Critical couplings of two, three and many bosons with the attraction e^(−r) + r²e^(−3r)

In the 3D continuum (ħ = 1), N bosons have H = Σ pᵢ²/2 − gΣ v(rᵢⱼ), with v = e^(−r) + r²e^(−3r). Let g(N) be the infimum of the g at which H takes negative values. Bound g(3), and compare with g(2).

Final and intermediate bounds are rounded outwards (lower ones down, upper ones up), with the terms of ⟨v⟩ rounded down and the closing ranges of g inwards. Gaps come from the printed bounds.

1. Reduction to a pair. Since Σ pᵢ² ≥ Σ (pᵢ − pⱼ)²/N, H is at least 2/N of a sum of two-body Hamiltonians with coupling Ng/2. So g(N) ≥ 2g(2)/N. As v ≥ 0, by Birman and Schwinger 1/g(2) is the largest eigenvalue of the s-wave kernel K = √v(r)·min(r, r′)·√v(r′) on r > 0. No eigenvalue is negative, so the largest lies between tr K²/tr K and √(tr K²) ≤ tr K.

2. The trace. tr K = ∫rv dr = 1 + 2/27 = 29/27, so g(2) ≥ 0.9310 and g(3) ≥ 2·0.9310/3 = 931/1500 ≥ 0.620.

3. The trace of the square. tr K² = 2∫vI dr, where I = ∫₀ʳ s²v ds = 170/81 − (2 + 2r + r²)e^(−r) − (8/81 + 8r/27 + 4r²/9 + 4r³/9 + r⁴/3)e^(−3r). Collecting equal exponents, tr K² = 2(170/81 − 7/4 + 340/2187 − 1079/5184 − 11/1944) = 40651/69984. So 1.312 ≤ 1/√(tr K²) ≤ g(2) ≤ tr K/tr K² ≤ 1.850, and g(3) ≥ 2·1.312/3 = 328/375 ≥ 0.874.

4. Three bosons. In exp(−0.2(r₁₂ + r₁₃ + r₂₃)), integrating out the third particle gives r₁₂ the density (64r²/875 + 128r³/4375 + 256r⁴/65625)e^(−0.8r), so ⟨v⟩ ≥ 0.025083 + 0.016722 + 0.004954 + 0.002215 + 0.001166 + 0.000245 = 0.050385. By parts, the kinetic energy for each pair is 0.2⟨1/r⟩ = 2/35, and ⟨H⟩ < 0 once g⟨v⟩ exceeds it. So g(3) ≤ (2/35)/0.050385 ≤ 1.135.

5. Many bosons. With all in e^(−r/2), r₁₂ has the density (r²/16 + r³/16 + r⁴/48)e^(−r), so ⟨v⟩ ≥ 0.015625 + 0.023437 + 0.015625 + 0.001464 + 0.001831 + 0.000915 = 0.058897. The relative kinetic energy is (1/8)(N − 1), against gN(N − 1)⟨v⟩/2. So N·g(N) ≤ (1/4)/0.058897 ≤ 4.245, while step 1 gives N·g(N) ≥ 2.624.

Result: 0.874 ≤ g(3) ≤ 1.135. Relative to the lower bound on g(2), 1.312, the gaps are 39.3% (trace) and 19.9% (trace of the square). For 1.135 < g < 1.312, three bind and two don't. For 0.849 < g < 0.874, five have negative energy and three don't. Numerically g(2) ≈ 1.341 (uncertified).

Second case. N bosons have H = Σ pᵢ²/2 − gΣ v(rᵢⱼ), with v = e^(−r) + 6r²e^(−3r).

1. Reduction to a pair. As in the last case.

2. The trace. tr K = ∫rv dr = 1 + 4/9 = 13/9, so g(2) ≥ 0.6923 and g(3) ≥ 2·0.6923/3 ≥ 0.461.

3. The trace of the square. tr K² = 2∫vI dr, where I = ∫₀ʳ s²v ds = 70/27 − (2 + 2r + r²)e^(−r) − (16/27 + 16r/9 + 8r²/3 + 8r³/3 + 2r⁴)e^(−3r). Collecting equal exponents, tr K² = 2(70/27 − 7/4 + 280/243 − 1079/864 − 11/54) = 4217/3888. So 0.9601 ≤ 1/√(tr K²) ≤ g(2) ≤ tr K/tr K² ≤ 1.332, and g(3) ≥ 2·0.9601/3 ≥ 0.640.

4. Three bosons. In exp(−(1/4)(r₁₂ + r₁₃ + r₂₃)), integrating out the third particle gives r₁₂ the density (r²/7 + r³/14 + r⁴/84)e^(−r), so ⟨v⟩ ≥ 0.03571 + 0.02678 + 0.00892 + 0.02008 + 0.01255 + 0.00313 = 0.10717. By parts, the kinetic energy for each pair is (1/4)⟨1/r⟩ = 5/56, and ⟨H⟩ < 0 once g⟨v⟩ exceeds it. So g(3) ≤ (5/56)/0.10717 ≤ 0.834.

5. Many bosons. With all in e^(−0.6r), r₁₂ has the density (0.108r² + 0.1296r³ + 0.05184r⁴)e^(−1.2r), so ⟨v⟩ ≥ 0.02028 + 0.03319 + 0.02414 + 0.01189 + 0.01699 + 0.00971 = 0.1162. The relative kinetic energy is 0.18(N − 1), against gN(N − 1)⟨v⟩/2. So N·g(N) ≤ 0.36/0.1162 ≤ 3.099, while step 1 gives N·g(N) ≥ 1.9202.

Result: 0.640 ≤ g(3) ≤ 0.834. Relative to the lower bound on g(2), 0.9601, the gaps are 38.9% (trace) and 20.2% (trace of the square). For 0.834 < g < 0.9601, three bind and two don't. For 0.620 < g < 0.640, five have negative energy and three don't. Numerically g(2) ≈ 0.9787 (uncertified).

Third case. N bosons have H = Σ pᵢ²/2 − gΣ v(rᵢⱼ), with v = e^(−r) + 27r²e^(−3r).

1. Reduction to a pair. As in the last case.

2. The trace. tr K = ∫rv dr = 1 + 2 = 3, so g(2) ≥ 0.3333 and g(3) ≥ 2·0.3333/3 = 0.2222.

3. The trace of the square. tr K² = 2∫vI dr, where I = ∫₀ʳ s²v ds = 14/3 − (2 + 2r + r²)e^(−r) − (8/3 + 8r + 12r² + 12r³ + 9r⁴)e^(−3r). Collecting equal exponents, tr K² = 2(14/3 − 7/4 + 28/3 − 1079/192 − 33/8) = 481/96. So 0.4467 ≤ 1/√(tr K²) ≤ g(2) ≤ tr K/tr K² ≤ 0.5988, and g(3) ≥ 2·0.4467/3 = 0.2978.

4. Three bosons. In exp(−(1/4)(r₁₂ + r₁₃ + r₂₃)), integrating out the third particle gives r₁₂ the density (r²/7 + r³/14 + r⁴/84)e^(−r), so ⟨v⟩ ≥ 0.03571 + 0.02678 + 0.00892 + 0.09040 + 0.05650 + 0.01412 = 0.23243. By parts, the kinetic energy for each pair is (1/4)⟨1/r⟩ = 5/56, and ⟨H⟩ < 0 once g⟨v⟩ exceeds it. So g(3) ≤ (5/56)/0.23243 ≤ 0.3842.

5. Many bosons. With all in e^(−2r/3), r₁₂ has the density (4r²/27 + 16r³/81 + 64r⁴/729)e^(−4r/3), so ⟨v⟩ ≥ 0.02332 + 0.03998 + 0.03046 + 0.06282 + 0.09666 + 0.05948 = 0.31272. The relative kinetic energy is (2/9)(N − 1), against gN(N − 1)⟨v⟩/2. So N·g(N) ≤ (4/9)/0.31272 ≤ 1.422, while step 1 gives N·g(N) ≥ 0.8934.

Result: 0.2978 ≤ g(3) ≤ 0.3842. Relative to the lower bound on g(2), 0.4467, the gaps are 36.3% (trace) and 19.3% (trace of the square). For 0.3842 < g < 0.4467, three bind and two don't. For 0.2844 < g < 0.2978, five have negative energy and three don't. Numerically g(2) ≈ 0.4534 (uncertified).